Beyond T2 with three-electron density matrices: aniline (C₆H₇N), (8e, 7o)

The model geometry is Cs, with these bond lengths in Å: C1–N 1.38; C1–C2, C1–C6 1.40; C2–C3, C5–C6 1.38; C3–C4, C4–C5 1.39; N–H1, N–H2 1.01; C2–H3, C6–H7 1.08; C3–H4, C5–H6 1.08; C4–H5 1.08. Angles: C2–C1–N 121°, C3–C2–C1 120°, C4–C3–C2 120°, H1–N–C1 116°, H3–C2–C1 119°, H4–C3–C2 120°. Dihedrals: C3–C2–C1–N 176°, C4–C3–C2–C1 0°, C2–C1–N–H1 161°, H3–C2–C1–N −3°, H4–C3–C2–C1 180°, H5–C4–C3–C2 180°, C6–C1–N–H1 about 6°. H is the Coulomb Hamiltonian of 8 electrons in the 7 natural orbitals of a ¹A′ CASSCF/6-31G solution, with 21 inner orbitals (13 a′, 8 a″) kept full. This finite model is defined by its integrals in double precision, and its lower bounds say nothing about the continuum.

Orbitals (Cs labels; main atomic weights):
1 (a′): σ(C–N, C–C); N 2p 63%, C1 2s 14%
2 (a′): π(C–C); C2/C6 2p 37%, C3/C5 2p 34%
3 (a″): π(C2–C3, C5–C6); C2/C6 2p 51%, C3/C5 2p 49%
4 (a′): π(C–C); C4 2p 37%, C1 2p 23%, C2/C6 2p 19%
5 (a′): π*(C–N, C–C); C4 2p 32%, C1 2p 30%, C3/C5 2p 20%
6 (a″): π*(C2–C3, C5–C6); C3/C5 2p 51%, C2/C6 2p 49%
7 (a′): π*(C–C); C2/C6 2p 34%, C3/C5 2p 30%, C1 2p 19%

The determinant Φ with occupations |2222000⟩ lies at −285.5949 hartree. E is H's lowest singlet eigenvalue, in millihartree (mEh) from there, and −E will be called the correlation energy. How much of the gap that the two-electron conditions leave do the four three-electron conditions close, and which of them matter?

Energy bounds are rounded outwards (lower ones down, upper ones up). The gaps and percentages that follow come from the printed numbers, except the last sentence's shares, which are rounded to add up to 100%.

⟨H⟩ is linear in the one- and two-electron density matrices (the moments), so its minimum under conditions that every state obeys is a lower bound, here certified in interval arithmetic. The minimizing moments are called the optimum. With annihilators a, occupations n = a†a and their total N, ⟨B†B⟩ ≥ 0 for any linear combination B of monomials aa (D), a†a† (Q) or a†a (G). For aaa (T1) or a†aa (T2), the three-electron terms cancel in ⟨B†B + BB†⟩ ≥ 0. The moments are spin-invariant, and obey the sum rules ⟨X(N − 8)⟩ = ⟨XS_z⟩ = 0 for X = 1 or a†a.

Full CI (260 ¹A′ functions) gives a state Ψ with the leading weights |2222000⟩ 0.875, |2211110⟩ 0.032, |2220200⟩ 0.027, |2202020⟩ 0.022, |2121101⟩ 0.014, |2112011⟩ 0.014. Ψ proves E ≤ −78.7861 and is numerically exact, so a lower bound's gap to that is its own slack. With two-electron moments alone:
conditions | E ≥ | gap | gap over −E | seconds
DQG | −91.58 | 12.7939 | 16% | 0.2
DQG+T1 | −82.00 | 3.2139 | 4.1% | 0.4
DQG+T1+T2 | −79.307 | 0.5209 | 0.66% | 2.2

T1 and T2 each ask only that a sum of two squares be positive. With three-electron moments as further unknowns, each square can be held positive alone: ⟨B†B⟩ ≥ 0 for B of type aaa (D3) and a†a†a† (Q3), which add up to T1, and a†aa (E3) and a†a†a (F3), which add up to T2. The sum rules, now also with X = a†a†aa, tie the 56 electron triples to the 28 pairs. The unknowns grow from 365 to 3,903, and the new conditions are matrices of these sizes, by spatial symmetry.
operators | a′ | a″
D3, Q3, spin 1/2 | 60 | 52
D3, Q3, spin 3/2 | 15 | 20
E3, F3, spin 1/2 | 185 | 158
E3, F3, spin 3/2 | 75 | 72

Each line below adds some of them to DQG+T1+T2. An eigenvalue is the least value of a condition's mean square over B with coefficients of norm 1, and the last column has those below −10⁻⁵ of the conditions left out, at the optimum found. That optimum is uncertified. Its three-electron moments do not enter ⟨H⟩ and need not be unique, so one violated inequality can sometimes be mended at no cost, even where the whole condition cannot.
added | E ≥ | gap over −E | share of the DQG+T1+T2 gap closed | seconds | eigenvalues
D3 and Q3 | −79.296 | 0.65% | 2.1% | 53 | E3 −0.0020, F3 −0.0020
E3 | −78.9802 | 0.25% | 63% | 70 | D3 −0.00003, Q3 −0.00051, F3 −0.00081
F3 | −78.8846 | 0.13% | 81% | 60 | D3 −0.00019, Q3 −0.00002, E3 −0.00042
E3 and F3 | −78.8261 | 0.051% | 92% | 70 | Q3 −0.00002
all four | −78.8234 | 0.047% | 93% | 69 | –

With D3 and Q3, the optimum violates F3, for example on orbitals 2, 4 [π(C–C)], 5 [π*(C–N, C–C)], 6 [π*(C2–C3, C5–C6)] and 7 [π*(C–C)]. Take B₁ = a†₄↑a†₇↑a₂↓, B₂ = a†₅↑a†₆↑a₆↓ and B₃ = a†₂↑a†₄↑a₇↓.
rounded mean of | Ψ | optimum
B₁†B₁ = n₂↓(1−n₄↑)(1−n₇↑) = n₂↓ − n₂↓n₄↑ − n₂↓n₇↑ + n₂↓n₄↑n₇↑ | 0.04535 | 0.04610
B₂†B₂ = (1−n₅↑)(1−n₆↑)n₆↓ | 0.01323 | 0.01354
B₃†B₃ = (1−n₂↑)(1−n₄↑)n₇↓ | 0.00074 | 0.00061
B₁†B₂ = a†₂↓a₇↑a₄↑a†₅↑a†₆↑a₆↓ = −a†₂↓a†₅↑a†₆↑a₇↑a₆↓a₄↑ | −0.00494 | −0.00531
B₁†B₃ = (1−n₄↑)a†₂↑a†₂↓a₇↓a₇↑ | −0.00422 | −0.00462
B₂†B₃ = a†₆↓a₆↑a₅↑a†₂↑a†₄↑a₇↓ = a†₂↑a†₄↑a†₆↓a₇↓a₆↑a₅↑ | −0.00090 | −0.00119
For B = B₁ + B₂ + 8B₃, the last column gives ⟨B†B⟩ = 0.04610 + 0.01354 + 64×0.00061 − 2×0.00531 − 16×0.00462 − 16×0.00119 = −0.00490, against 0.01414 in Ψ. T2 lets this pass, because the optimum's ⟨BB†⟩ is about 58, which makes up for it. Imposing this 3×3 block alone gains next to nothing.

With E3, the optimum violates F3, for example on orbitals 1 [σ(C–N, C–C)], 2 [π(C–C)] and 3 [π(C2–C3, C5–C6)]. Take B₁ = a†₁↑a†₃↑a₂↓ and B₂ = a†₁↑a†₂↑a₃↓.
rounded mean of | Ψ | optimum
B₁†B₁ = (1−n₁↑)n₂↓(1−n₃↑) = n₂↓ − n₁↑n₂↓ − n₂↓n₃↑ + n₁↑n₂↓n₃↑ | 0.00005 | 0.00007
B₂†B₂ = (1−n₁↑)(1−n₂↑)n₃↓ | 0.00001 | 0.00004
B₁†B₂ = −(1−n₁↑)a†₂↑a†₂↓a₃↓a₃↑ | −0.00001 | −0.00032
In the last column the cross term's size exceeds the Cauchy–Schwarz limit √(0.00007×0.00004) = 0.00005. For B = B₁ + B₂, ⟨B†B⟩ = 0.00007 + 0.00004 − 2×0.00032 = −0.00053, against 0.00004 in Ψ. T2 lets this pass, because the optimum's ⟨BB†⟩ is about 0.038, which makes up for it. Imposing this 2×2 block alone gives E ≥ −78.9758, closing 2.3% of the gap of that rung.

The optima can be compared with Ψ. In this selection, n with no arrow counts both spins, and S is an orbital's spin.
rounded mean of | Ψ | all four | DQG+T1+T2 | DQG
n₁ | 1.998 | 1.998 | 1.998 | 1.997
n₂ | 1.957 | 1.956 | 1.956 | 1.946
n₃ | 1.899 | 1.898 | 1.897 | 1.888
n₄ | 1.888 | 1.887 | 1.886 | 1.878
n₅ | 0.112 | 0.112 | 0.114 | 0.122
n₆ | 0.105 | 0.105 | 0.106 | 0.116
n₇ | 0.043 | 0.043 | 0.044 | 0.053
a†₅↑a†₅↓a₄↓a₄↑ | −0.162 | −0.162 | −0.163 | −0.160
a†₆↑a†₆↓a₃↓a₃↑ | −0.149 | −0.149 | −0.150 | −0.150
a†₇↑a†₇↓a₂↓a₂↑ | −0.046 | −0.046 | −0.045 | −0.020
S₄·S₆ | −0.023 | −0.023 | −0.023 | −0.029
S₃·S₅ | −0.023 | −0.023 | −0.023 | −0.029

So −78.8234 ≤ E ≤ −78.7861. The three-electron conditions divide the gap by about 0.5209/0.0373 = 14, for 31 times the run time. What is left is the sum of the certificate's squares in Ψ. In the one found, before rounding, F3 holds 57%, E3 holds 37% and Q3 holds 6%.